Random springs in a harmonic square brush: the zero-point energy

Atoms of mass 1 (A) and 4 (B) on the infinite square brush (a square lattice of A sites, each with one B site hanging from it) have one displacement x each. An A site (1/2 of all) has 4 square bonds and 1 pendant bond, and a B site has 1 pendant bond. A bond costs ½K(x_i − x_j)², with K = 1 (square) and 1 (pendant), and each site has a tether x². Independently, with probability 1/3, each bond has its stiffness multiplied by 1/9.
Bound the quantum ground-state energy per atom, e, with ħ = 1.

Bounds and ranges, including those in percent, are rounded outwards (lower ends down, upper ends up). Gaps and other percentages come from the printed bounds.

Let ξ = 1 or 1/9 be the factor on a bond's stiffness, so that ξ_k = ⟨ξᵏ⟩ = 19/27, 163/243, 1459/2187, 13123/19683. With D the force-constant matrix in mass-weighted coordinates, e = ½ tr √D per atom. This is 0.866488 to 0.866489 if every ξ = 1, and 0.580749 to 0.580750 if every ξ = 1/9. It is jointly concave in the ξ's and, as a trace norm, jointly convex in their square roots. By Jensen's inequality, the uniform crystal with ξ = 19/27 gives e ≤ 0.7852, and that with ξ = 49/81 = ⟨√ξ⟩² gives e ≥ 0.7556. Raising one ξ lowers D^(−1/2), and with it the slope of e in any other, so e is also concave in the probability. Two pure domains thus give e ≥ 2/3 × 0.866488 + 1/3 × 0.580749 ≥ 0.7712.

At most μ₀ = 1 mode per atom can have ω > 0. The moments μ_k = tr Dᵏ per atom are sums over closed walks on the springs. Staying on one has the weight K(1/m_i + 1/m_j), and stepping to another at the same atom ±K/m (a tether is a spring with one end fixed). Using one bond j times brings a factor ξ_j:
μ₁ = 5/4 + (21/8)ξ₁ = 223/72
μ₂ = 17/8 + (81/8)ξ₁ + (153/32)ξ₂ + 10ξ₁² = 406121/23328
μ₃ = 65/16 + (963/32)ξ₁ + (1791/64)ξ₂ + 60ξ₁² + (1149/128)ξ₃ + (111/2)ξ₁ξ₂ + 30ξ₁³ ≈ 116.3634
μ₄ = 257/32 + (1281/16)ξ₁ + (7083/64)ξ₂ + 240ξ₁² + (4521/64)ξ₃ + 441ξ₁ξ₂ + 240ξ₁³ + (8817/512)ξ₄ + (281/2)ξ₁ξ₃ + 78ξ₂² + 346ξ₁²ξ₂ + 64ξ₁⁴ ≈ 839.5429

Now 2e sums ω over the modes, and μ_k sums ω²ᵏ. By Hölder's inequality, e ≤ ½√(μ₀μ₁) ≤ 0.8800 and e ≥ ½√(μ₁³/μ₂) ≥ 0.6531. Polynomials that are nonnegative for ω ≥ 0 and have no odd power beyond ω, summed over the modes, do better:
(ω − 1)²(ω − 2.5)²(ω² + 7ω + 14.75) = ω⁶ − 17ω⁴ + 138.1875ω² − 214.375ω + 92.1875 ≥ 0, so 428.75e ≤ 92.1875μ₀ + 138.1875μ₁ − 17μ₂ + μ₃, or e ≤ 0.7944.
ω(ω − 2)²(ω − 2.5)²(404ω³ + 3636ω² + 11821ω + 14580) = 404ω⁸ − 8682ω⁶ + 72845.25ω⁴ − 360575ω² + 364500ω ≥ 0, so 729000e ≥ 360575μ₁ − 72845.25μ₂ + 8682μ₃ − 404μ₄, or e ≥ 0.7128.

Such polynomials with n double roots need the moments up to μ_2n, and the best roots are Gauss nodes. The moments are exact, from an expansion in the fluctuations of ξ with the listed number of terms.
n | μ_2n/μ_(2n−1) | terms | e ≥ | e ≤ | gap/upper bound | seconds from n − 1 to n
2 | 7.21 | 186 | 0.722 | 0.793 | 9.0% | 0.003
3 | 7.89 | 1612 | 0.7610 | 0.7816 | 2.6% | 0.008
4 | 8.31 | 12929 | 0.7765 | 0.7803 | 0.49% | 0.04
5 | 8.60 | 99578 | 0.77924 | 0.78008 | 0.11% | 0.4
6 | 8.81 | 749372 | 0.77966 | 0.78004 | 0.049% | 5
In all, 0.77966 ≤ e ≤ 0.78004.

The random mixture lies 1.09% to 1.15% above two pure domains. At other probabilities, with n = 5:
probability | μ₁ | μ₂ | e ≥ | e ≤ | excess over domains
0.1 | 437/120 | 23.960 | 0.84085 | 0.84135 | 0.35% to 0.42%
0.25 | 79/24 | 19.650 | 0.80164 | 0.80240 | 0.82% to 0.93%
0.5 | 65/24 | 13.257 | 0.73301 | 0.73386 | 1.2% to 1.5%
0.75 | 2.125 | 2261/288 | 0.65969 | 0.66021 | 1.15% to 1.24%
0.9 | 1.775 | 5.08125 | 0.613079 | 0.613269 | 0.61% to 0.65%